Bounds on the magnetization of the Emery model on the Cu₂O₃ ladder

Spin-½ holes move on an infinite one-dimensional lattice with sites A, B, C, D and E in each cell. A and B are copper, and the rest oxygen. Each cell's bonds, with the far end's cell offset in brackets, are of two types:
  α (Cu–O): A–C, B–D, C–A(1), D–B(1)
  β (Cu–O): A–E, B–E
Coordination numbers are 3 for A and B, and 2 for C, D and E.

  H = Σ_bonds [−t T_ij + V n_i n_j] + Σ_sites [U d_i + ε n_i],

with T_ij = Σ_σ (c†_iσ c_jσ + h.c.), n_i = n_i↑ + n_i↓ and d_i = n_i↑ n_i↓. Here t = 1 and V = 0.5; U = 6, ε = 0 on A and B; U = 0, ε = 3 on C, D and E. There are n = 8/15 holes per site, or 8/3 per cell. Let m be twice the total Sᶻ per site, and e(m) the lowest energy per site at that m. How large can m be in a ground state, with and without a field term −b m?

Bounds are rounded outwards (lower ones down, upper ones up), the lines' intercepts down and trial values Φ up. Percentages come from the printed numbers, and the percentage of saturation is rounded up.

Lower bounds come from Anderson's argument. In a symmetry-averaged state equivalent terms have equal means, so one cell of H − μ Σ n_i − 2bSᶻ has the same mean as any cluster operator h with the same total coefficient for each type of term. That mean is at least the lowest level of h over all particle numbers. The equivalent sites are A ~ B and C ~ D. The coefficients are optimized on the sites C0 A1 C1 E1, and then on A0 B0 C0 D0 E0 A1 B1 E1, in 4 s a point. Sites are named by position, so B1 is site B of cell 1. Upper bounds are from matrix-product states of bond dimension up to 56. The gap between the two is given relative to the energy 0.587 that the lowest trial state gains over uncorrelated sites, filled at random so as to minimize just the on-site terms. These have energy 0.533.

At m = 2/15, with sites numbered from 1 as listed, the coefficients on four sites, at μ = 2.41 and b = 0.94, round to
  h = −4(T_12 + T_23)/2 − 2 T_24 + 12 d_2 + 2(n_1 n_2 + n_2 n_3)/2 + n_2 n_4 + 1.18(n_1 + n_3)/2 + 0.59 n_4 − 4.82 n_2 − 3.76 Sᶻ_2 − 3.76(Sᶻ_1 + Sᶻ_3)/2 − 1.88 Sᶻ_4.
With 0, 1, 2, … holes the lowest levels are about 0.00, −8.224, −8.226, −7.65, −7.13, −4.80, −2.54, 1.88, 17.90. The proved minimum gives e ≥ [−8.2258 + 2.41 × 8/3 + 0.94 × 2/3]/5 ≥ −0.235.

At m = 2/5, the coefficients on four sites, at μ = 2.68 and b = 1.14, round to
  h = −4(T_12 + T_23)/2 − 2 T_24 + 12 d_2 + 2(n_1 n_2 + n_2 n_3)/2 + n_2 n_4 + 0.64(n_1 + n_3)/2 + 0.32 n_4 − 5.36 n_2 − 4.56 Sᶻ_2 − 4.56(Sᶻ_1 + Sᶻ_3)/2 − 2.28 Sᶻ_4.
The levels are about 0.00, −9.091, −9.082, −9.090, −8.89, −6.61, −4.40, −0.69, 15.20. The proved minimum gives e ≥ [−9.0909 + 2.68 × 8/3 + 1.14 × 2]/5 ≥ 0.067.

The table's other lower bounds, including all those on 8 sites, come from separate certificates that are not shown. Unless stated otherwise, what follows uses the better lower bound in each row. Full polarization is m = 8/15. Each certificate holds at every m, as a line of slope b below e(m).
m | lower bound, 4 sites | lower bound, 8 sites | upper bound | gap | the better bound's line
0 | −0.267 | −0.178 | −0.054 | 21% | −0.178
2/15 | −0.235 | −0.161 | −0.050 | 19% | −0.189 + 0.209m
4/15 | −0.085 | −0.120 | −0.026 | 10% | −0.389 + 1.137m
2/5 | 0.067 | −0.048 | 0.097 | 5.1% | −0.388 + 1.137m
8/15 | 0.219 | 0.096 | 0.236 | 2.9% | –
At full polarization any large enough b will do, so no line is listed.

Without a field, no line may lie above a trial energy at the ground state's m. Here the state with m = 0 reaches −0.054, so m ≤ (−0.054 + 0.388)/1.137 ≤ 0.30. That is 57% of saturation at most. By convexity and spin reversal e(0) is the minimum, so full polarization costs at least 0.219 + 0.054 = 0.273 and at most 0.236 + 0.178 = 0.414 per site. To beat the state with m = 4/15, saturation needs b ≥ (0.219 + 0.026)/(4/15) ≥ 0.918.

In a field, m minimizes e − bm. A line a + sm and a trial value Φ of e − bm then require a + (s − b)m ≤ Φ.
  At b = 0.2 the state with m = 4/15 reaches −0.079, so m ≤ (−0.079 + 0.388)/(1.137 − 0.2) ≤ 0.33.
  At b = 0.5 the state with m = 4/15 reaches −0.159, so m ≤ (−0.159 + 0.388)/(1.137 − 0.5) ≤ 0.36.
  At b = 0.7 the state with m = 4/15 reaches −0.212, so m ≥ (−0.212 + 0.178)/(0 − 0.7) ≥ 0.04 and m ≤ (−0.212 + 0.388)/(1.137 − 0.7) ≤ 0.41.
  At b = 0.9 the state with m = 4/15 reaches −0.266, so m ≥ (−0.266 + 0.189)/(0.209 − 0.9) ≥ 0.11 and m ≤ (−0.266 + 0.388)/(1.137 − 0.9) ≤ 0.52.

Convexity also brackets the field that holds a given m between chords (lower limits under 0.01 are left out):
  m = 2/15: b ≤ (0.097 + 0.161)/(4/15) ≤ 0.97
  m = 4/15: b ≤ (0.236 + 0.085)/(4/15) ≤ 1.21
  m = 2/5: b ≥ (0.067 + 0.026)/(2/15) ≥ 0.69 and b ≤ (0.236 − 0.067)/(2/15) ≤ 1.27